The scattering parameter of the finite-range potential 1 − r³ in four dimensions, ℓ = 0, bounded by its Born series

In the continuum in four dimensions, H = −∇² + g v(r) (ħ = 1, mass ½), with v(r) = 1 − r³ for r < 1 and v = 0 beyond. At zero energy and ℓ = 0 the radial function R approaches 1 − a/r². How tightly do N Born terms confine a at g = 15 and g = −6, and what changes with ℓ = 1?

Bounds are rounded outwards (lower ones down, upper ones up), as is the limit on the eigenvalues x, but coefficients in formulas go to the nearest. Percentages, except shares of μ, come from the printed numbers.

Expand R = Σ(−g)ⁿfₙ from the free solution f₀ = 1. Later orders are bounded and solve −fₙ₊₁″ − 3fₙ₊₁′/r = v fₙ with fₙ₊₁′(1) = −2fₙ₊₁(1). Then a = m₀g − m₁g² + m₂g³ − …, with mₙ = fₙ₊₁(1).

v f₀ = 1 − r³
f₁ = 3/20 − r²/8 + r⁵/35
m₀ = 3/56 ≈ 0.05357143
v f₁ = 3/20 − r²/8 − 3r³/20 + 43r⁵/280 − r⁸/35
f₂ = 1287/78400 − 3r²/160 + r⁴/192 + 3r⁵/700 − 43r⁷/17640 + r¹⁰/4200
m₁ = 5/1008 ≈ 0.004960317
v f₂ = 1287/78400 − 3r²/160 − 1287r³/78400 + r⁴/192 + 129r⁵/5600 − 1079r⁷/141120 − 3r⁸/700 + 59r¹⁰/22050 − r¹³/4200
f₃ = 211157/127008000 − 1287r²/627200 + r⁴/1280 + 1287r⁵/2744000 − r⁶/9216 − 43r⁷/117600 + 1079r⁹/13970880 + r¹⁰/28000 − 59r¹²/3704400 + r¹⁵/1071000
m₂ = 95495/197041152 ≈ 0.0004846450
m₃ ≈ 0.00004779005, m₄ ≈ 4.721028×10⁻⁶, m₅ ≈ 4.665492×10⁻⁷

These are moments of a positive measure μ on the eigenvalues x of the Birman–Schwinger kernel K = √v (−∇²)⁻¹ √v, and a = ∫ g dμ/(1 + gx). Here Tr K = 3/20 = 0.15 and Tr K² = 81/7840 ≈ 0.010332, which exceeds each x², so 0 < x < 1/9.8. For g > −9.8, Jensen's inequality for dμ shows that (3g/56)/(1 + 5g/54) is below a for repulsion and above it for attraction. For x dμ it gives a ≤ 3g/56 − (5g²/1008)/(1 + 57297g/586432). For (1 − 9.8x)dμ, whose mean is (m₁ − 9.8m₂)/(m₀ − 9.8m₁) = 2543/59840, it gives a ≥ 0.00850050g/(1 + 2543g/59840) + 0.0450709g/(1 + 5g/49). With m₀m₂ − m₁² ≈ 1.3584×10⁻⁶, m₀m₃ − m₁m₂ ≈ 1.5619×10⁻⁷ and m₁m₃ − m₂² ≈ 2.1731×10⁻⁹, the two-point Gauss rule sharpens the first formula to (3g/56 + 0.00119943g²)/(1 + 0.114982g + 0.00159977g²). Decimals are shown rounded, while these formulas, the Born sums and the bounds use unrounded ones. The tables use such rules for N moments, fixing nodes at the ends of the range as needed (Radau, Lobatto), and gaps are relative to a as found by direct integration.

At g = 15 the series diverges, its radius being below m₀/m₁ ≈ 10.80:
N | Born sum | lower | upper | gap
1 | 0.8036 | 0.317 | 0.804 | 140%
2 | −0.3125 | 0.336 | 0.363 | 7.8%
3 | 1.323 | 0.3450 | 0.3510 | 1.7%
4 | −1.096 | 0.347991 | 0.3493 | 0.38%
5 | 2.489 | 0.348035 | 0.3480964 | 0.018%
6 | −2.825 | 0.34808702 | 0.3480923 | 0.0015%
Direct integration (uncertified) gives 0.34808726, so the upper bound has 93% of the slack at N = 4.

At g = −6 the sector has no bound state, since 6 < 9.8:
N | Born sum | lower | upper | gap
1 | −0.3214 | −0.829 | −0.321 | 67%
2 | −0.5000 | −0.782 | −0.723 | 7.8%
3 | −0.6047 | −0.7659 | −0.7529 | 1.7%
4 | −0.6666 | −0.7596 | −0.756728 | 0.38%
5 | −0.7033 | −0.75693 | −0.7568081 | 0.016%
6 | −0.7251 | −0.7568167 | −0.756811573 | 0.00068%
Direct integration (uncertified) gives −0.756811618, so the four-term sum misses by 12% and the Gauss rule by 0.011%.

With ℓ = 1, R approaches r − a/r³, R/r = Σ(−g)ⁿfₙ, f₀ = 1 and −fₙ₊₁″ − 5fₙ₊₁′/r = v fₙ with fₙ₊₁′(1) = −4fₙ₊₁(1):
v f₀ = 1 − r³
f₁ = 3/40 − r²/12 + r⁵/45
m₀ = 1/72 ≈ 0.01388889
v f₁ = 3/40 − r²/12 − 3r³/40 + 19r⁵/180 − r⁸/45
f₂ = 61/16800 − r²/160 + r⁴/384 + r⁵/600 − 19r⁷/13860 + r¹⁰/6300
m₁ = 13/29568 ≈ 0.0004396645
v f₂ = 61/16800 − r²/160 − 61r³/16800 + r⁴/384 + 19r⁵/2400 − 1763r⁷/443520 − r⁸/600 + 53r¹⁰/34650 − r¹³/6300
f₃ = 119813/798336000 − 61r²/201600 + r⁴/5120 + 61r⁵/756000 − r⁶/23040 − 19r⁷/184800 + 1763r⁹/51891840 + r¹⁰/84000 − 53r¹²/6652800 + r¹⁵/1795500
m₂ = 5177/328648320 ≈ 0.00001575240
m₃ ≈ 5.825822×10⁻⁷
Now Tr K = 3/40 = 0.075 and Tr K² = 11/6720 ≈ 0.0016369, so 0 < x < 1/24. For g > −24, 0.00599189g/(1 + 6749g/365560) + 0.00789700g/(1 + g/24) ≤ a ≤ g/72 − (13g²/29568)/(1 + 5177g/144495). At g = 15 that is 0.14328 ≤ a ≤ 0.14399, around the integrated 0.143658, a gap of 0.49% instead of 1.7%. The Gauss rule (g/72 + 0.000195757g²)/(1 + 0.0457503g + 0.000314092g²) gives a ≥ 0.143647. Numerically, the largest x is 1/26.66 instead of 1/10.12, and its share of μ 79% instead of 92%.